When do the charges 1 and −1 bind the state (0,1,1)?

An electron in ℝ³ has H = −½Δ − 1/r_A + 1/r_B in atomic units, with A and B fixed R apart. In ξ = (r_A+r_B)/R and η = (r_B−r_A)/R, that state has axial angular momentum m = 1, no node in ξ and one node in η. We enclose the critical distance R* beyond which its energy E is negative.

Bounds are rounded outwards (lower ones down, upper ones up). Gaps and percentages come from the printed bounds, and the last table's shares are rounded down.

Far apart it is A's n = 3 parabolic state with n₁ = 0 and n₂ = 1, and E ≈ −1/18 + 1/R + 9/(2R²), whose first two terms cancel at R = 18. By scaling, a level once bound stays so as R grows. At zero energy, 2r_Ar_B·H splits into X = −∂(ξ²−1)∂ + 1/(ξ²−1) and Y = −∂(1−η²)∂ + 1/(1−η²) − 2Rη. X is the hyperbolic plane's Laplacian, with the spectrum [¼, ∞). So there are infinitely many levels with one η node if Y's second eigenvalue β is under −¼, and none otherwise.
On series Σ (2l+1)uₗPₗ⁽¹⁾(η) of associated Legendre functions, Y has the form Σ C(l+1,2)[(2l+1)(l²+l−2R)uₗ² + 2R(l+2)(uₗ−uₗ₊₁)²], C being a binomial. Dropping squares lowers every eigenvalue, setting coefficients to zero raises it, and the negative pivots of Gaussian elimination count a form's negative eigenvalues. Forms are shown rounded, but their pivots come from the exact ones.

Take R = 14, and drop the squares that reach l ≥ 8. Y + 0.25 leaves a tail ≥ 44.2 and this matrix:
l | diagonal | to l+1 | pivot
1 | 6.75 | −84 | 6.75
2 | 93.75 | −336 | −952
3 | 514.5 | −840 | 633
4 | 1823 | −1680 | 708
5 | 4991 | −2940 | 1005
6 | 11534 | −4704 | 2935
7 | 16569 | – | 9029
With one negative pivot, β ≥ −0.25, so R* ≥ 14.

Take R = 14.5, and zero the coefficients with l ≥ 8. Y + 0.25 leaves this matrix:
l | diagonal | to l+1 | pivot
1 | 6.75 | −87 | 6.75
2 | 93.75 | −348 | −1028
3 | 514.5 | −870 | 632
4 | 1823 | −1740 | 626
5 | 4991 | −3045 | 151
6 | 11534 | −4872 | −49752
7 | 23625 | – | 24102
With 2 negative pivots, β < −0.25, so R* < 14.5.

With R tuned, longer cuts close in on R*:
Legendre terms | R* ≥ | R* < | gap/R* | time
3 | 10.1 | none | – | 2 ms
5 | 12.4 | 14.6 | 16% | 3 ms
7 | 14.094 | 14.115 | 0.15% | 3 ms
9 | 14.112099 | 14.112117 | 0.00013% | 4 ms
11 | 14.1121145 | 14.1121146 | 7.1×10⁻⁷% | 4 ms
The estimate 18 was 28% too large. Only the dipole moment matters, so for any pair ±q its critical value is between 35.86 and 35.87 debye, at 2.541746 debye to the atomic unit.

Past 14.1, separation at E < 0 encloses the energy:
R | E | share of −1/18, at least | large-R series
16 | [−0.000387, −0.000386] | 0.69% | 0.0245
18 | [−0.00236, −0.00235] | 4.2% | 0.0139
23 | [−0.0101, −0.0100] | 18% | −0.00357
28 | [−0.0172, −0.0171] | 30% | −0.0141
42 | [−0.0299, −0.0298] | 53% | −0.0292
71 | [−0.0407, −0.0406] | 73% | −0.0406